Raising a lower bound with dressed operators: the valence electrons of beryllium dihydride with its H2–Be–H3 angle at 95°

Beryllium dihydride (BeH₂, SMILES [BeH2]), with its H2–Be–H3 angle set to 95°. Bond lengths in Å: Be–H2, Be–H3 1.28. We keep 4 electrons in 6 localized RHF/def2-SVP orbitals, and freeze the other 2. Filled in the mean field: 1 = σ(Be–H2), 2 = σ(Be–H3). Empty: 3 = sp(Be), 4 = p(Be), 5 = σ*(Be–H2), 6 = σ*(Be–H3).

Let a_p and b_p remove an up and a down electron from orbital p, and E_pq = a_p†a_q + b_p†b_q. Then H = Σ h_pq E_pq + ½ Σ (pq|rs) (E_pq E_rs − δ_qr E_ps) is defined by these rounded integrals, with h_pq = h_qp and (pq|rs) = (qp|rs) = (rs|pq). Any others are set to zero. That can drop small repulsion integrals, apart from their mean field, which we add to h. With that and the rounding, this H is only a model of the active space. Energies are in millihartree.
h11 = −1573, h22 = −1573, h33 = −1091, h44 = −1139, h55 = −882, h66 = −882, h12 = −85, h13 = 63, h15 = 75, h16 = −38, h23 = 63, h25 = −38, h26 = 75, h35 = −68, h36 = −68, h56 = 45
(11|11) = 563, (11|22) = 287, (11|33) = 299, (11|44) = 326, (11|55) = 513, (11|66) = 295, (22|22) = 563, (22|33) = 299, (22|44) = 326, (22|55) = 295, (22|66) = 513, (33|33) = 410, (33|44) = 331, (33|55) = 309, (33|66) = 309, (44|44) = 365, (44|55) = 326, (44|66) = 326, (55|55) = 504, (55|66) = 301, (66|66) = 504
(12|12) = 6, (13|13) = 20, (14|14) = 26, (15|15) = 123, (16|16) = 11, (23|23) = 20, (24|24) = 26, (25|25) = 11, (26|26) = 123, (34|34) = 28, (35|35) = 21, (36|36) = 21, (45|45) = 29, (46|46) = 29, (56|56) = 15
(11|12) = 7, (11|13) = −20, (11|15) = −108, (11|23) = −25, (11|25) = 19, (11|26) = 20, (11|35) = 19, (11|36) = −33, (11|56) = 20, (22|12) = 7, (22|13) = −25, (22|15) = 20, (22|16) = 19, (22|23) = −20, (22|26) = −108, (22|35) = −33, (22|36) = 19, (22|56) = 20, (33|13) = 19, (33|15) = 34, (33|16) = −9, (33|23) = 19, (33|25) = −9, (33|26) = 34, (33|35) = 3, (33|36) = 3, (33|56) = −17, (44|12) = 7, (44|15) = 28, (44|16) = 7, (44|25) = 7, (44|26) = 28, (44|56) = 8, (55|12) = 4, (55|13) = −13, (55|15) = −109, (55|16) = −4, (55|23) = −16, (55|25) = 15, (55|26) = 21, (55|35) = 15, (55|36) = −23, (55|56) = 17, (66|12) = 4, (66|13) = −16, (66|15) = 21, (66|16) = 15, (66|23) = −13, (66|25) = −4, (66|26) = −109, (66|35) = −23, (66|36) = 15, (66|56) = 17
(12|13) = −7, (12|16) = 6, (12|23) = −7, (12|25) = 6, (12|35) = −3, (12|36) = −3, (12|56) = 5, (13|15) = 19, (13|16) = −11, (13|23) = 7, (13|25) = −6, (13|26) = 6, (13|35) = 14, (13|36) = −3, (13|56) = −10, (14|24) = 13, (14|34) = 10, (14|45) = 25, (14|46) = 16, (15|23) = 6, (15|25) = −7, (15|26) = 5, (15|56) = −14, (16|23) = −6, (16|25) = 6, (16|26) = −7, (16|35) = −8, (16|56) = 9, (23|25) = −11, (23|26) = 19, (23|35) = −3, (23|36) = 14, (23|56) = −10, (24|34) = 10, (24|45) = 16, (24|46) = 25, (25|36) = −8, (25|56) = 9, (26|56) = −14, (34|45) = 12, (34|46) = 12, (35|36) = −13, (35|56) = −5, (36|56) = −5, (45|46) = 18

E₀ is the lowest energy of this finite-basis H for 4 electrons with total spin 0. ⟨H⟩ is linear in the moments γ_pq = ⟨E_pq⟩ and Γ(pq|rs) = ⟨E_pq E_rs⟩ − δ_qr γ_ps, the spin-free one- and two-electron reduced density matrices (RDMs). As H is real, we can take the state to be real, with γ_pq = γ_qp and Γ(pq|rs) = Γ(rs|pq) = Γ(qp|sr). Minimizing ⟨H⟩ over all values of the moments that meet a chosen set of necessary conditions is a semidefinite program, and gives a lower bound (the variational 2-RDM method, or bootstrap).

Our operators are the excitations E_pq, the triplet excitations M_pq = √6 b_p†a_q, the singlet pairs S_pq = b_q a_p + b_p a_q, the triplet pairs T_pq = √6 a_q a_p, the hole pairs S† and T†, and c_p = √2 a_p and c†. The square roots only clear fractions. Averaging a state over all directions of its spin leaves γ and Γ unchanged, so we always do so, for trial states too. Then γ and Γ determine the averages of our operators' products. Normal ordering gives
⟨S_pq†S_rs⟩ = Γ(pr|qs) + Γ(ps|qr)
⟨T_pq†T_rs⟩ = Γ(pr|qs) − Γ(ps|qr)

The N-representability conditions that we impose are:
- Sum rules, two for the number of electrons and one for the total spin: Σ γ_pp = 4, Σ_r Γ(pq|rr) = 3γ_pq and Σ_r Γ(pr|rq) = 0.
- Box bounds: 0 ≤ γ_pp ≤ 2, 0 ≤ Γ(pp|qq) ≤ 4, and any other γ is within ±1 and Γ within ±2.
- ⟨A†A⟩ ≥ 0 for each single operator A above.
- The square O†O has ⟨O†O⟩ ≥ 0 for every real combination O of the operators in a chosen basis, so that their moment matrix ⟨A†B⟩ is positive semidefinite. It has a block for each type of operator, and the constant 1 counts as type E. Complete blocks give the P (S, T), Q (S†, T†) and G (E, M) conditions.

This H is small enough to diagonalize, so we do that first. To make a trial state, we take the main kets of the exact lowest state, and optimize and round their amplitudes. This trial state, which we don't normalize, gives an upper bound. In its kets, pq creates the singlet pair a_p†b_q† + a_q†b_p†, and pp creates a_p†b_p†.
ψ = 500|11 22⟩ − 49|11 66⟩ − 49|22 55⟩ − 19|11 36⟩ − 19|22 35⟩ − 16|11 33⟩ − 16|22 33⟩ + 12|11 23⟩ − 12|11 44⟩ + 12|13 22⟩ − 12|22 44⟩ + 11|12 44⟩ + 6|13 25⟩ + 6|16 23⟩ − 5|12 55⟩ − 5|12 66⟩ + 5|55 66⟩ + 4|11 35⟩ + 4|22 36⟩ + 3|11 56⟩ + 3|22 56⟩ − 2|11 55⟩ + 2|12 56⟩ − 2|16 44⟩ − 2|22 66⟩ − 2|25 44⟩ + 2|33 55⟩ + 2|33 66⟩ + 2|35 66⟩ + 2|36 55⟩ − |13 56⟩ − |23 56⟩
Its energy is U ≈ −4061.594, and its correlation energy, counted from its first ket, is 32. The orbitals hold 1.97, 1.97, 0.01, 0.00, 0.02 and 0.02 electrons, each rounded separately. By the gap we mean U minus the lower bound, and by a gain or loss a rise or fall of the lower bound. We also solve with complete blocks beforehand, and use that bound and E₀ to judge our progress and decide when to stop.

We start with these operators in the basis:
Complete blocks: E, M, S†, T†
The bound is then −4071.04.

The solver's cost grows with the size of the moment matrix, so here we add dressed operators: fixed combinations of up to 8 terms, each of which takes only one row. To find candidates, we take the matrix that each block would have if it were complete, as 1 − θ times its value at the minimizer plus θ times its value in ψ. We search it for small submatrices with a negative eigenvalue, and round the lowest eigenvectors of the most promising. There are three ways to use each: imposing only its own square, adding it to the basis as one operator, so that it can mix with the others in its block, and adding each of its terms separately. Each way includes the one before. At each step we try each candidate as one operator, and keep the one that gains most. Afterwards we compare the three ways for the winner and a random sample of the others. Choices are made before rounding, and ties or very near ties are broken arbitrarily. Gains, losses and computed bounds follow from the rounded gaps, so a very small gain or loss shows as zero. Moments, matrix entries, weights and other diagnostics are each rounded from unrounded values, so they can disagree in the last digits, or show as zero when small. Numbers are computed in floating point unless they are called proved. Proved bounds are rounded outwards, and the windows between them come from the printed numbers, as do percentages. By the minimizer we mean the optimal moments, taken near their analytic centre if they aren't unique.

The dual solution is a certificate: it writes ⟨H⟩ as the bound plus nonnegative terms, such as weighted squares. A term's slack is its value in ψ, so the slacks add up to the gap and show where the bound, or ψ, falls short. In a tight certificate, an operator's square can therefore have a large weight only if the operator nearly annihilates ψ. A certificate's split into squares isn't unique, so squares that we quote in different places can come from different splits. If a square averages to −v at the minimizer, forcing it up to zero should raise the bound by about kv²/2, where k is its stiffness. A new operator often gains more than that, since it allows other squares too. One extra solve gives the stiffness of every square: 1/k = gᵀ(∇²Φ)⁻¹g, where g is the gradient of that average with respect to the independent moments, and Φ = −μ Σ log det is the interior-point solver's barrier, summed over the blocks and scalar inequalities, at the central path's point with μ = gap/200.

Step 1. The gap is 9.45. We try 10 candidates, and show 6.
Slack in each block or other part of the certificate, leaving out any that rounds to zero: box bounds 0.2, single operators 0.5, E 4.5, M 2.2, S† 2.1.
Terms with most slack, taking at most one from each block: the square of S11† + S22† + 0.71 S12† + 0.15 S44† + … with weight 28 has 2.0; the square of E15 + E26 − 0.93 E55 + 2.2 + … with weight 75 has 1.1.
The off-diagonal moments that lower the minimizer's energy most, relative to ψ, are Γ(15|15) = −0.219 (−0.192 in ψ; coefficient 123 in ⟨H⟩, counting every term with this moment), Γ(26|26) = −0.219 (−0.192 in ψ; coefficient 123 in ⟨H⟩), Γ(11|15) = 0.010 (−0.001 in ψ; coefficient −216 in ⟨H⟩) and Γ(22|26) = 0.010 (−0.001 in ψ; coefficient −216 in ⟨H⟩).
The minimizer has Γ(34|34) = −0.022 (0.003 in ψ; coefficient 28 in ⟨H⟩), Γ(24|24) = −0.13 (−0.05 in ψ; coefficient 26 in ⟨H⟩), Γ(23|23) = −0.12 (−0.06 in ψ; coefficient 20 in ⟨H⟩), Γ(22|22) = 1.94, Γ(26|26) = −0.22, Γ(33|33) = 0.00, Γ(36|36) = −0.004, Γ(44|44) = 0.01, Γ(46|46) = −0.007 and Γ(66|66) = 0.01. For O = S33 + S66 + 0.9 S44 + 0.2 S22,
⟨O†O⟩ = 2Γ(33|33) + 2Γ(66|66) + 1.62Γ(44|44) + 0.08Γ(22|22) + 4Γ(36|36) + 3.6Γ(34|34) + 0.8Γ(23|23) + 3.6Γ(46|46) + 0.8Γ(26|26) + 0.72Γ(24|24) = 0.19 (diagonal) − 0.49 (cross terms) = −0.30, against 0.023 in ψ.
θ | O | ⟨O†O⟩ | in ψ | k | kv²/2 | gain from its square | as one operator | as separate terms
0 | S33 + S44 + 0.8 S55 + 0.8 S66 + 0.2 S11 + 0.2 S22 | −0.54 | 0.032 | 16 | 2.3 | 2.80 | 2.80 | 4.09
0 | S33 + S66 + 0.9 S44 + 0.2 S22 | −0.30 | 0.023 | 35 | 1.6 | 1.62 | 1.62 | 2.14
0 | S33 + S44 + 0.9 S66 + 0.2 S22 + 0.1 S11 | −0.36 | 0.021 | 33 | 2.1 | 2.36 | 2.36 | 2.93
0 | S33 + S55 + 0.9 S44 + 0.2 S11 | −0.29 | 0.023 | 35 | 1.5 | 1.62 | 1.62 | 2.14
0 | T36 − 0.8 T35 + 0.6 T56 + 0.5 T16 − 0.3 T13 | −0.049 | 0.014 | 150 | 0.18 | 0.32 | 0.32 | 0.34
0.7 | T36 − 0.9 T35 + 0.7 T56 − 0.2 T13 + 0.2 T16 + 0.03 T12 | −0.056 | 0.0024 | 140 | 0.22 | 0.37 | 0.37 | 0.48
We keep S33 + S44 + 0.8 S55 + 0.8 S66 + 0.2 S11 + 0.2 S22. Since S66 takes an electron from the nearly empty σ*(Be–H3), it nearly annihilates ψ, and its square averages to only 0.039 there.

Step 2. The gap is 6.65. We try 7 candidates, and show 5.
Slack by part: box bounds 0.1, single operators 0.5, E 3.1, M 1.9, S 0.4, S† 0.7.
Terms with most slack: the square of M55 + M66 + 0.77 M56 + 0.77 M65 + … with weight 7.2 has 0.8; the square of E15 + E26 − 0.79 E55 + 1.97 + … with weight 76 has 0.6; the square of S11† + S22† + 0.8 S12† − 0.13 S13† + … with weight 17 has 0.6.
Off the diagonal, the energy is lowered most by Γ(15|15) = −0.211 (−0.192 in ψ; coefficient 123 in ⟨H⟩), Γ(26|26) = −0.211 (−0.192 in ψ; coefficient 123 in ⟨H⟩), Γ(11|15) = 0.008 (−0.001 in ψ; coefficient −216 in ⟨H⟩) and Γ(22|26) = 0.008 (−0.001 in ψ; coefficient −216 in ⟨H⟩).
The minimizer has Γ(35|65) = 0.008 (−0.001 in ψ; coefficient −10 in ⟨H⟩), Γ(13|16) = 0.07 (0.02 in ψ; coefficient −22 in ⟨H⟩), Γ(11|11) = 1.94, Γ(15|15) = −0.21, Γ(33|66) = 0.009, Γ(36|63) = 0.002 and Γ(55|55) = 0.018. For O = S55 − 0.8 S36 + 0.1 S11,
⟨O†O⟩ = 2Γ(55|55) + 0.64[Γ(33|66) + Γ(36|63)] + 0.02Γ(11|11) − 3.2Γ(35|65) + 0.4Γ(15|15) − 0.32Γ(13|16) = 0.036 + 0.007 + 0.039 − 0.026 − 0.084 − 0.022 = −0.050, against 0.0032 in ψ.
θ | O | ⟨O†O⟩ | in ψ | k | kv²/2 | gain from its square | as one operator | as separate terms
0 | S55 − S66 + 0.8 S35 − 0.8 S36 + 0.1 S11 − 0.1 S22 | −0.17 | 0.008 | 88 | 1.3 | 0.90 | 0.90 | 1.88
0 | S66 − 0.8 S35 + 0.1 S22 | −0.052 | 0.0032 | 440 | 0.59 | 0.65 | 0.68 | 0.94
0.7 | S55 − S66 + 0.1 S11 − 0.1 S22 | −0.066 | 0.0004 | 180 | 0.39 | 0.41 | 0.41 | 1.15
0 | S55 − 0.8 S36 + 0.1 S11 | −0.050 | 0.0032 | 440 | 0.55 | 0.65 | 0.68 | 0.94
0 | S55 − 0.7 S36 − 0.7 S66 + 0.1 S11 − 0.1 S22 | −0.088 | 0.0005 | 200 | 0.77 | 0.70 | 0.79 | 1.56
We keep S55 − S66 + 0.8 S35 − 0.8 S36 + 0.1 S11 − 0.1 S22. To see why S66 and S22 go together, note that S66|11 66⟩ = S22|11 22⟩. These kets have amplitudes −49 and 500 in ψ, so they cancel in S66 + 0.098 S22. Its square averages to 0.00091 in ψ, against 0.039 for S66 alone.

Step 3. The gap is 5.75. We try 7 candidates, and show 5.
The minimizer has Γ(15|15) = −0.206 (−0.192 in ψ; coefficient 123 in ⟨H⟩), Γ(55|55) = 0.0171 (0.0193 in ψ) and Γ(11|11) = 1.95. For O = S55 + 0.1 S11,
⟨O†O⟩ = 2Γ(55|55) + 0.02Γ(11|11) + 0.4Γ(15|15) = 0.0342 + 0.0390 − 0.0824 = −0.0092, against 0.00093 in ψ.
θ | O | ⟨O†O⟩ | in ψ | k | kv²/2 | gain from its square | as one operator | as separate terms
0 | S55 + 0.1 S11 | −0.0092 | 0.00093 | 2900 | 0.12 | 0.24 | 0.43 | 0.56
0 | S55 + S66 − 0.6 S44 + 0.1 S11 − 0.1 S12 + 0.1 S22 | −0.086 | 0.0039 | 120 | 0.44 | 0.44 | 0.45 | 1.50
0 | S55 + S66 + 0.1 S11 + 0.1 S22 | −0.051 | 0.0033 | 260 | 0.34 | 0.35 | 0.42 | 0.98
0.7 | S55 + S66 − 0.5 S44 + 0.1 S11 − 0.1 S12 + 0.1 S22 | −0.082 | 0.0041 | 140 | 0.47 | 0.46 | 0.47 | 1.50
0 | T15 + T26 − 0.4 T13 − 0.4 T23 + 0.2 T16 + 0.2 T25 | −0.033 | 0.0008 | 340 | 0.19 | 0.23 | 0.23 | 1.55
We keep S55 + S66 − 0.5 S44 + 0.1 S11 − 0.1 S12 + 0.1 S22. Note that S55|22 55⟩ = S11|11 22⟩. These kets have amplitudes −49 and 500 in ψ, so they cancel in S55 + 0.098 S11. Its square averages to 0.00091 in ψ, against 0.039 for S55 alone.

Step 4. The gap is 5.28. We try 9 candidates, and show 5.
The minimizer has Γ(22|66) = 0 (0.0015 in ψ) and Γ(16|62) = −0.0072 (−0.0040 in ψ; coefficient −14 in ⟨H⟩). For A = T26 and B = T16,
⟨A†A⟩ = Γ(22|66) − Γ(26|62) = 0
⟨A†B⟩ = Γ(12|66) − Γ(16|62) = 0.013, ⟨B†B⟩ = Γ(11|66) − Γ(16|61) = 0.05
So O = A − 0.2B has ⟨O†O⟩ = −0.0032, against 0.0013 in ψ.
θ | O | ⟨O†O⟩ | in ψ | k | kv²/2 | gain from its square | as one operator | as separate terms
0 | S44 + 0.5 S15 + 0.5 S26 + 0.4 S56 + 0.1 S12 + 0.04 S11 | −0.028 | 0.0095 | 730 | 0.29 | 0.21 | 0.41 | 1.09
0.7 | S15 + 0.9 S44 − 0.6 S33 + 0.3 S23 | −0.032 | 0.0029 | 300 | 0.15 | 0.17 | 0.23 | 0.64
0 | S44 + 0.7 S15 + 0.7 S26 + 0.1 S12 + 0.04 S22 | −0.029 | 0.010 | 340 | 0.14 | 0.11 | 0.24 | 0.58
0 | T14 + T24 | −0.024 | 0.0002 | 370 | 0.11 | 0.24 | 0.24 | 0.24
0 | T26 − 0.2 T16 | −0.0032 | 0.0013 | 20000 | 0.10 | 0.21 | 0.21 | 0.24
We keep S44 + 0.5 S15 + 0.5 S26 + 0.4 S56 + 0.1 S12 + 0.04 S11. Note that S44|12 44⟩ = −2 S12|11 22⟩. These kets have amplitudes 11 and 500 in ψ, so they cancel in S44 + 0.044 S12. Its square averages to 0.0047 in ψ, against 0.0085 for S44 alone.

Step 5. The gap is 4.87. We try 8 candidates, and show 4.
Slack by part: box bounds 0.18, single operators 0.40, E 2.12, M 1.12, S 0.62, S† 0.43.
Off the diagonal, the energy is lowered most by Γ(22|26) = 0.009 (−0.001 in ψ; coefficient −216 in ⟨H⟩), Γ(11|15) = 0.009 (−0.001 in ψ; coefficient −216 in ⟨H⟩), Γ(15|15) = −0.203 (−0.192 in ψ; coefficient 123 in ⟨H⟩) and Γ(26|26) = −0.203 (−0.192 in ψ; coefficient 123 in ⟨H⟩).
The minimizer has Γ(12|44) = −0.008 (−0.004 in ψ; coefficient 14 in ⟨H⟩), Γ(22|44) = 0.000 (0.004 in ψ), Γ(11|44) = 0.000 (0.004 in ψ), Γ(14|41) = 0.000, Γ(14|42) = 0.004 and Γ(24|42) = 0.000. For O = T14 + T24,
⟨O†O⟩ = [Γ(11|44) − Γ(14|41)] + [Γ(22|44) − Γ(24|42)] + 2[Γ(12|44) − Γ(14|42)] = 0.000 + 0.000 − 0.024 = −0.024, against 0.0002 in ψ.
θ | O | ⟨O†O⟩ | in ψ | k | kv²/2 | gain from its square | as one operator | as separate terms
0 | S44 − 0.7 S33 + 0.5 S56 + 0.5 S66 + 0.3 S16 + 0.1 S12 + 0.1 S22 | −0.033 | 0.020 | 260 | 0.14 | 0.16 | 0.30 | 1.60
0.7 | S44 − 0.8 S33 + 0.4 S56 + 0.2 S16 + 0.1 S25 + 0.06 S12 | −0.032 | 0.0010 | 410 | 0.21 | 0.29 | 0.46 | 1.10
0 | T14 + T24 | −0.024 | 0.0002 | 380 | 0.11 | 0.18 | 0.18 | 0.18
0 | T15 − 0.3 T25 | −0.0042 | 0.0027 | 9600 | 0.08 | 0.14 | 0.14 | 0.30
We keep S44 − 0.8 S33 + 0.4 S56 + 0.2 S16 + 0.1 S25 + 0.06 S12. Since S25 takes an electron from the nearly empty σ*(Be–H2), it nearly annihilates ψ, and its square averages to only 0.023 there.

Step 6. The gap is 4.41. We try 10 candidates, and show 6.
Terms with most slack: the square of E11 − 0.98 E22 + 0.97 E55 − 0.97 E66 + … with weight 50 has 0.6; the square of S44 + 0.59 S66 + 0.47 S55 + 0.43 S33 + … with weight 43 has 0.5; the square of M55 + 0.92 M66 − 0.87 M13 − 0.8 M23 + … with weight 15 has 0.31.
The minimizer has Γ(66|66) = 0.0176 (0.0193 in ψ), Γ(26|26) = −0.201 (−0.192 in ψ; coefficient 123 in ⟨H⟩) and Γ(22|22) = 1.95. For O = S66 + 0.1 S22,
⟨O†O⟩ = 2Γ(66|66) + 0.02Γ(22|22) + 0.4Γ(26|26) = 0.0352 + 0.0390 − 0.0804 = −0.0062, against 0.00093 in ψ.
θ | O | ⟨O†O⟩ | in ψ | k | kv²/2 | gain from its square | as one operator | as separate terms
0 | S66 + 0.1 S22 | −0.0062 | 0.00093 | 5400 | 0.10 | 0.18 | 0.41 | 0.60
0 | S66 + 0.4 S44 + 0.3 S16 + 0.1 S22 | −0.010 | 0.0030 | 1600 | 0.08 | 0.11 | 0.37 | 0.81
0.7 | S66 + 0.1 S22 − 0.02 S12 | −0.0074 | 0.00018 | 5900 | 0.16 | 0.32 | 0.52 | 0.81
0 | T15 − 0.3 T25 | −0.0039 | 0.0027 | 9800 | 0.07 | 0.13 | 0.13 | 0.27
0 | T23 + 0.9 T15 − 0.9 T25 − 0.8 T13 + 0.8 T16 − 0.8 T26 | −0.040 | 0.032 | 80 | 0.06 | 0.09 | 0.09 | 1.14
0 | T15 + T26 | −0.011 | 0.0004 | 370 | 0.02 | 0.02 | 0.02 | 0.02
We keep S66 + 0.1 S22 − 0.02 S12.

Step 7. The gap is 3.89. We try 8 candidates, and show 5.
The minimizer has Γ(11|55) = 0 (0.0015 in ψ) and Γ(15|52) = −0.0062 (−0.0040 in ψ; coefficient −14 in ⟨H⟩). For A = T15 and B = T25,
⟨A†A⟩ = Γ(11|55) − Γ(15|51) = 0
⟨A†B⟩ = Γ(12|55) − Γ(15|52) = 0.012, ⟨B†B⟩ = Γ(22|55) − Γ(25|52) = 0.05
So O = A − 0.2B has ⟨O†O⟩ = −0.0028, against 0.0013 in ψ.
θ | O | ⟨O†O⟩ | in ψ | k | kv²/2 | gain from its square | as one operator | as separate terms
0 | S55 − 0.8 S26 + 0.8 S33 + 0.4 S44 + 0.3 S16 + 0.1 S11 + 0.04 S22 | −0.033 | 0.0067 | 230 | 0.13 | 0.15 | 0.36 | 0.80
0.7 | S55 − 0.8 S26 + 0.7 S33 + 0.4 S56 + 0.3 S44 + 0.13 S11 + 0.03 S22 | −0.037 | 0.0009 | 280 | 0.19 | 0.23 | 0.31 | 1.04
0 | S33 + 0.7 S55 + 0.1 S11 + 0.03 S22 | −0.011 | 0.0006 | 1700 | 0.10 | 0.13 | 0.43 | 0.66
0 | T15 − 0.2 T25 | −0.0028 | 0.0013 | 22000 | 0.09 | 0.19 | 0.19 | 0.21
0 | T15 + T26 | −0.016 | 0.0004 | 370 | 0.05 | 0.06 | 0.06 | 0.06
We keep S33 + 0.7 S55 + 0.1 S11 + 0.03 S22.

Step 8. The gap is 3.46. We try 10 candidates, and show 5.
Slack by part: box bounds 0.14, single operators 0.27, E 1.41, M 1.03, S 0.35, S† 0.26.
Off the diagonal, the energy is lowered most by Γ(22|26) = 0.009 (−0.001 in ψ; coefficient −216 in ⟨H⟩), Γ(11|15) = 0.009 (−0.001 in ψ; coefficient −216 in ⟨H⟩), Γ(26|26) = −0.203 (−0.192 in ψ; coefficient 123 in ⟨H⟩) and Γ(15|15) = −0.200 (−0.192 in ψ; coefficient 123 in ⟨H⟩).
The minimizer has Γ(11|55) = 0 (0.0015 in ψ) and Γ(15|52) = −0.0064 (−0.0040 in ψ; coefficient −14 in ⟨H⟩). For A = T15 and B = T25,
⟨A†A⟩ = Γ(11|55) − Γ(15|51) = 0
⟨A†B⟩ = Γ(12|55) − Γ(15|52) = 0.013, ⟨B†B⟩ = Γ(22|55) − Γ(25|52) = 0.06
So O = A − 0.2B has ⟨O†O⟩ = −0.0028, against 0.0013 in ψ.
θ | O | ⟨O†O⟩ | in ψ | k | kv²/2 | gain from its square | as one operator | as separate terms
0.7 | S35 − S44 − 0.7 S56 − 0.5 S23 − 0.5 S33 − 0.05 S12 − 0.04 S22 | −0.031 | 0.0011 | 260 | 0.12 | 0.12 | 0.19 | 0.58
0 | T15 − 0.2 T25 | −0.0028 | 0.0013 | 18000 | 0.07 | 0.14 | 0.14 | 0.16
0 | T26 − 0.3 T16 | −0.0042 | 0.0027 | 7500 | 0.07 | 0.10 | 0.10 | 0.21
0 | T15 + T26 | −0.018 | 0.0004 | 350 | 0.06 | 0.06 | 0.06 | 0.06
0 | T15 + T26 − 0.2 T13 − 0.2 T23 | −0.022 | 0.0003 | 410 | 0.10 | 0.11 | 0.11 | 0.21
We keep S35 − S44 − 0.7 S56 − 0.5 S23 − 0.5 S33 − 0.05 S12 − 0.04 S22.

Step 9. The gap is 3.27. We try 10 candidates, and show 5.
Terms with most slack: the square of E11 − 0.9 E22 + 0.83 E55 − 0.72 E66 + … with weight 49 has 0.5; the square of M66 + M55 − 0.56 M13 − 0.48 M23 + … with weight 27 has 0.29.
The minimizer has Γ(12|55) = 0.0083 (0.0048 in ψ; coefficient 8 in ⟨H⟩) and Γ(15|52) = −0.0071 (−0.0040 in ψ; coefficient −14 in ⟨H⟩). For A = T15 and B = T25,
⟨A†A⟩ = Γ(11|55) − Γ(15|51) = 0
⟨A†B⟩ = Γ(12|55) − Γ(15|52) = 0.015, ⟨B†B⟩ = Γ(22|55) − Γ(25|52) = 0.054
So O = A − 0.3B has ⟨O†O⟩ = −0.0041, against 0.0027 in ψ.
θ | O | ⟨O†O⟩ | in ψ | k | kv²/2 | gain from its square | as one operator | as separate terms
0 | S44 + 0.7 S15 + 0.5 S13 + 0.5 S66 + 0.2 S16 − 0.2 S55 + 0.1 S22 | −0.026 | 0.0073 | 210 | 0.07 | 0.07 | 0.14 | 0.46
0.7 | S15 + S44 + 0.7 S66 + 0.6 S13 + 0.1 S22 | −0.031 | 0.0031 | 140 | 0.07 | 0.07 | 0.12 | 0.31
0 | S14 + S24 | −0.0064 | 0.00008 | 1400 | 0.03 | 0.05 | 0.05 | 0.05
0 | T15 − 0.3 T25 | −0.0041 | 0.0027 | 8400 | 0.07 | 0.12 | 0.12 | 0.26
0 | T15 + T26 − 0.2 T16 − 0.2 T25 | −0.020 | 0.0027 | 290 | 0.06 | 0.07 | 0.07 | 0.64
We keep S44 + 0.7 S15 + 0.5 S13 + 0.5 S66 + 0.2 S16 − 0.2 S55 + 0.1 S22.

Step 10. The gap is 3.13. We try 10 candidates, and show 5.
The minimizer has Γ(12|55) = 0.0083 (0.0048 in ψ; coefficient 8 in ⟨H⟩) and Γ(15|52) = −0.0070 (−0.0040 in ψ; coefficient −14 in ⟨H⟩). For A = T15 and B = T25,
⟨A†A⟩ = Γ(11|55) − Γ(15|51) = 0
⟨A†B⟩ = Γ(12|55) − Γ(15|52) = 0.0153, ⟨B†B⟩ = Γ(22|55) − Γ(25|52) = 0.056
So O = A − 0.3B has ⟨O†O⟩ = −0.0041, against 0.0027 in ψ.
θ | O | ⟨O†O⟩ | in ψ | k | kv²/2 | gain from its square | as one operator | as separate terms
0.7 | S44 + 0.9 S26 − 0.8 S33 − 0.8 S56 + 0.2 S25 + 0.03 S12 | −0.028 | 0.0006 | 100 | 0.04 | 0.06 | 0.11 | 0.42
0 | S24 + 0.9 S14 | −0.0054 | 0.00009 | 1700 | 0.02 | 0.05 | 0.05 | 0.05
0 | T15 − 0.3 T25 | −0.0041 | 0.0027 | 9100 | 0.08 | 0.14 | 0.14 | 0.27
0 | T26 − 0.3 T16 | −0.0043 | 0.0027 | 8400 | 0.08 | 0.13 | 0.13 | 0.27
0 | T15 + T26 | −0.013 | 0.0004 | 320 | 0.03 | 0.04 | 0.04 | 0.04
We keep T15 − 0.3 T25.

Step 11. The gap is 2.990. We try 10 candidates, and show 4.
The minimizer has Γ(12|66) = 0.0083 (0.0048 in ψ; coefficient 8 in ⟨H⟩) and Γ(16|62) = −0.0074 (−0.0040 in ψ; coefficient −14 in ⟨H⟩). For A = T26 and B = T16,
⟨A†A⟩ = Γ(22|66) − Γ(26|62) = 0
⟨A†B⟩ = Γ(12|66) − Γ(16|62) = 0.016, ⟨B†B⟩ = Γ(11|66) − Γ(16|61) = 0.058
So O = A − 0.3B has ⟨O†O⟩ = −0.0044, against 0.0027 in ψ.
θ | O | ⟨O†O⟩ | in ψ | k | kv²/2 | gain from its square | as one operator | as separate terms
0 | S56 + 0.7 S33 − 0.6 S44 | −0.0078 | 0.0012 | 250 | 0.008 | 0.012 | 0.068 | 0.172
0 | T26 − 0.3 T16 | −0.0044 | 0.0027 | 8500 | 0.082 | 0.122 | 0.127 | 0.289
0 | T26 + 0.8 T15 − 0.2 T16 − 0.1 T56 | −0.013 | 0.0013 | 470 | 0.040 | 0.068 | 0.116 | 0.516
0 | T15 − 0.1 T25 | −0.0012 | 0.0011 | 98000 | 0.071 | 0.078 | 0.130 | 0.130
We keep T15 − 0.1 T25.

With 11 dressed operators, the bound is −4064.454 and the gap is 2.860. We stop here to keep the program small. The operators' squares alone would leave a gap of 4.40, and their separate terms (18 operators) would leave 2.168.
For comparison, a greedy search with up to 11 plain operators picks these, with the gap after each: S11 and S55 → 8.37; S22, S44 and S66 → 6.01; S56 → 4.91; S12 → 4.39; S33 → 3.94; S15 → 3.64; S26 → 3.46; S16 → 3.19.

Completing every block, which gives all of P, Q and G, would leave a gap of 1.426. Adding the T1 and T2 conditions as well, ⟨O†O + OO†⟩ ≥ 0 for every cubic O, would leave 0.204.

The sum-of-squares certificate for the conditions that we chose, rounded to rational numbers and verified in exact arithmetic, proves E₀ ≥ −4064.455. These are some of its main squares:
weight | operator | slack
230 | E15 − 0.28 E55 − 0.23 E11 + 0.47 + … | 0.13
132 | E26 − 0.34 E66 − 0.28 E22 + 0.47 + … | 0.20
46 | M26 + 0.41 M22 + 0.17 M63 + 0.17 M36 + … | 0.10
43 | S11† − 0.4 S15† + 0.21 S12† − 0.14 S13† + … | 0.13
39 | S22† − 0.38 S26† + 0.29 S12† − 0.18 S23† + … | 0.14
37 | E22 − 0.86 E11 + 0.81 E66 − 0.67 E55 + … | 0.40
Note that E22|11 22⟩ = E11|11 22⟩. So this ket of ψ is annihilated by E22 − E11. Its square averages to 0.11 in ψ, against 3.9 for E22 alone.

With the trial state, we have proved −4064.455 ≤ E₀ ≤ −4061.594, a window of 2.861, or 8.9% of ψ's correlation energy. Our earlier diagonalization gave E₀ ≈ −4061.788, so the lower bound is off by 2.667 and the upper by 0.194.